Alignment of SiS₂ in 50 GW/cm²

Treat SiS₂ as a rigid linear rotor with B = 2.13 GHz. A nonresonant laser of 50 GW/cm², polarized linearly, acts on its polarizability anisotropy of 8.4 Å³ (B3LYP/def2-TZVPPD). The coupling is 0.3163 GHz per Å³·GW/cm². In units of B, rounded, with constants dropped and nuclear spin ignored,

H = J² − 62.4 cos²θ,

where θ is the angle between axis and field. The angular momentum J has projection M = 0 on the field. Bound the lowest energy E in this sector, and its ⟨cos²θ⟩. All claims are about this model, not about experiment.

Bounds, including derived ones and the tabulated min U and max U, are rounded outwards (lower ones down, upper ones up). Slacks come from the printed numbers.

Put c = cos θ and write the state's θ dependence as f(c). Then H takes f to −(1 − c²)f″ + 2cf′ + (−62.4c²)f. Dropping the derivatives gives E ≥ −62.40, from c = −1. The field-free state f = 1 has ⟨c⟩ = 0 and ⟨c²⟩ = 1/3, so E ≤ −20.80.

For f = exp(∫W dc) the local energy is

U = −62.4c² + 2cW − (1 − c²)(W′ + W²),

and Barta's inequalities put E between its least and greatest values on [−1, 1]. The least is concave in W, so finding a good polynomial W is a convex problem.

W = 7.3c gives U = −7.3 − 93.79c² + 53.29c⁴, with minima −48.567 at c = ±0.94.

W = 11.053c − 3.76c³ gives U ≈ −11.053 − 140.1298c² + 186.4874c⁴ − 97.2562c⁶ + 14.1376c⁸, with minima −47.816 at c = ±0.88 and −47.814 at c = ±1.

W = 14.321c − 10.632c³ + 3.686c⁵ gives U ≈ −14.321 − 192.63204c² + 438.02279c⁴ − 497.33358c⁶ + 296.99294c⁸ − 91.9657c¹⁰ + 13.5866c¹², with minima −47.6785 at c = ±0.8 and −47.6797 at c = ±0.97.

In the table, Ritz's upper bound uses a polynomial f of one degree more than W. Degree 25 gives E ≤ −47.63799622, which is 26.8 below the field-free state's energy. Slack is the distance from min U up to that bound, relative to 26.8. The moments are those of the dual optimum, an uncertified distribution on the lowest points of U.

degree of W | min U | slack | max U | Ritz | ⟨c²⟩ | time
1 | −48.57 | 3.5% | −7 | −42.5 | 0.874 | 40 ms
3 | −47.82 | 0.68% | −11 | −47.04 | 0.872 | 70 ms
5 | −47.680 | 0.16% | −14 | −47.606 | 0.872 | 90 ms
7 | −47.653 | 0.056% | −16 | −47.63725 | 0.873 | 100 ms
9 | −47.6436 | 0.021% | −19 | −47.6379877 | 0.873 | 200 ms
11 | −47.6407 | 0.010% | −22 | −47.63799617 | 0.873 | 300 ms

The state of degree 25 has ⟨c²⟩ = 0.873. Altogether −47.6407 ≤ E ≤ −47.63799622, or about −101.5 GHz for SiS₂. Barta's lower bound is closer than Ritz's upper one at degree 1 and 3.

E is concave in the coupling x = 62.4 of cos²θ, with slope −⟨cos²θ⟩. Lower bounds on either side (each from its own W), with the Ritz bound at x (rounded up), therefore enclose the slope. W of degree 1 gives E ≥ −23 at x = 32.4 and E ≥ −75.2 at 92.4, so (−23 + 47.6)/30 ≤ ⟨cos²θ⟩ ≤ (−47.6 + 75.2)/30, or 0.82 ≤ ⟨cos²θ⟩ ≤ 0.92. W of degree 3 gives E ≥ −39.16 at x = 52.4 and E ≥ −56.59 at 72.4, so (−39.16 + 47.63)/10 ≤ ⟨cos²θ⟩ ≤ (−47.63 + 56.59)/10, or 0.847 ≤ ⟨cos²θ⟩ ≤ 0.896. W of degree 11 gives E ≥ −45.027 at x = 59.4 and E ≥ −50.265 at 65.4, so (−45.027 + 47.637)/3 ≤ ⟨cos²θ⟩ ≤ (−47.637 + 50.265)/3, or 0.8700 ≤ ⟨cos²θ⟩ ≤ 0.8760.

Gaps and ratios use the printed bounds unless stated. Intermediate decimals and uncertified values are each rounded from full precision. The final lower bound is the table's at degree 11.